An entropy bound for a polygonal well

A particle in the plane has H = −∇² + N² (ħ²/2m = 1), where N = max[3x + 3y, −3x, −x − y, 3x + y]. Enclose its lowest energy E₀.

Bounds are rounded outwards (lower ones down, upper ones up). Percentage gaps come from the rounded numbers as printed.

Cut the polygon N ≤ 1 into triangles from the origin. The polygon's sides are
  3x + 3y = 1 from (1/3, 0) to (−1/3, 2/3): area 1/9, |∇N|² = 18
  −3x = 1 from (−1/3, 2/3) to (−1/3, −2/3): area 2/9, |∇N|² = 9
  −x − y = 1 from (−1/3, −2/3) to (1, −2): area 2/3, |∇N|² = 2
  3x + y = 1 from (1, −2) to (1/3, 0): area 1/3, |∇N|² = 10
So its area is A = 1/9 + 2/9 + 2/3 + 1/3 = 4/3, and |∇N|² has the mean μ = (2 + 2 + 4/3 + 10/3)/(4/3) = 13/2.

The logarithmic Sobolev inequality and Gibbs's principle give βE₀ ≥ 2 + ln(πβ/Z) for every β > 0, where Z = ∫exp(−βN²) = A/β. The best β makes the right side 2. The logarithmic Sobolev bound is E₀ ≥ 2√(π/A) = 2√(3π/4) = √3·√π > 3.06.

The state exp(−aN²/2) has the energy μa + 1/a. The best width of the trial state gives E₀ ≤ 2√μ = 2√(13/2) = √26 < 5.10.

So 3.06 ≤ E₀ ≤ 5.10, a gap of 40% of the upper bound. A grid gives about 3.71 (uncertified).